A strict-correlation bound on the ground state of two electrons hopping on 9 sites of a simple cubic lattice

A finite lattice model has two spin-polarized electrons, at most one per site. The sites are A (2,0,0), B (0,0,1), C (1,0,1), D (2,0,1), E (1,1,1), F (0,0,2), G (1,0,2), H (1,1,2), J (2,1,2). The screened pair energy 200 exp(−r/5)/r is rounded to w = 164, 107, 82, 67, 57, 50, 40 at squared distances r² = 1, 2, 3, 4, 5, 6, 8. An attraction −w to each of B and C (−230 on the site itself) gives the rounded site energies v = A −164, B −394, C −394, D −231, E −271, F −271, G −271, H −189, J −132. With n_i counting the particles on site i, the Hamiltonian is Ĥ = T + Σ v_i n_i + W, where W is the total repulsion and T hops with amplitude −t = −8 along the bonds AD, BC, BF, CD, CE, CG, EH, FG, GH, HJ. E₀ is its lowest eigenvalue.

Bounds are rounded outwards (lower ones down, upper ones up). Gaps come from the printed numbers.

The pair energies are
   B   C   D   E   F   G   H   J
A 57 107 164  82  40  57  50  57
B    164  67 107 164 107  82  50
C        164 164 107 164 107  82
D            107  57 107  82 107
E                 82 107 164 107
F                    164 107  57
G                        164 107
H                            164

Upper bounds. Without hopping, the best configuration (list of occupied sites) is BC, with repulsion 164 and site energy −788, so E₀ ≤ −624. A trial vector from diagonalizing 36 states gives E₀ ≤ −627.7696, with ⟨n⟩ = A 5×10⁻⁵, B 0.99, C 0.96, D 0.01, E 0.01, F 0.01, G 0.01, H 0.0002, J 6×10⁻⁷ (rounding makes them total 1.99). Gaps are relative to the 3.7696 that hopping gains.

Lower bounds. For any potential u, Ĥ = (T + Σ (v_i + u_i) n_i) + (W − Σ u_i n_i). The first part describes free fermions, and is at least the sum of its lowest filled levels, which are rounded down here. The second is classical, and is at least its minimum over the 36 configurations.
1. Take u = 0. The filled levels sum to −402.9592 − 386.9860 = −789.9452. The classical minimum is 40, at AF. So E₀ ≥ −749.9452 (gap 3241%).
2. Take u = −v, which leaves bare hopping. The filled levels sum to −20.7189 − 10.8564 = −31.5753. The classical minimum is 164 − 788 = −624, at BC. So E₀ ≥ −655.5753 (gap 738%).
3. Take the mean field of the trial occupations, Σ_{j≠i} w_ij ⟨n_j⟩, rounded and shifted: u = (31, 30, 36, 95, 134, 136, 135, 57, 0). The filled levels sum to −370.0082 − 353.1364 = −723.1446. The classical minimum is 82 − 270 = −188, at EF. So E₀ ≥ −911.1446 (gap 7517%).
4. Maximize over u, which is Kohn–Sham theory with the strictly correlated functional, and round: u = (7, 89, 114, 17, 57, 32, 57, 32, 0). The filled levels sum to −308.4085 − 280.3908 = −588.7993. The classical minimum is 57 − 96 = −39, at AB (tied with BC, BD, BE, BG, BH, BJ, CF and CH). So E₀ ≥ −627.7993 (gap 0.79%).

Before u is rounded, mixtures of the free ground states and of the classical minima share one density, A 0.0001, B 0.99, C 0.96, D 0.01, E 0.01, F 0.01, G 0.01, H 0.0002, J ≈0 (uncertified; rounding makes them total 1.99). The determinant of the filled levels is itself a trial state, with energy at most −627.7. The gap of 0.0297 has two sources: the trial vector lies 0.0107 above step 4's sum of levels and 0.0190 above its classical minimum. Five of the vector's likeliest configurations are
configuration | repulsion W | Σu | W − Σu above its minimum | probability
BC | 164 | 203 | 0 | 0.947
BE | 107 | 146 | 0 | 0.013
CF | 107 | 146 | 0 | 0.013
BD | 67 | 106 | 0 | 0.013
BG | 107 | 146 | 0 | 0.013

Changing the hopping, with u optimized anew and each gap relative to that hopping's gain:
t | E₀ ≥, with u = 0 | E₀ ≥, best u | E₀ ≤ | gap
3 | −748.3 | −624.54382 | −624.54316 | 0.12%
8 | −750.0 | −627.7993 | −627.7696 | 0.79%
10 | −751.1 | −629.872 | −629.803 | 1.2%
30 | −774.0 | −668.32 | −666.22 | 5.0%
100 | −958.1 | −892.27 | −877.92 | 5.7%
300 | −1687.6 | −1639.31 | −1618.43 | 2.1%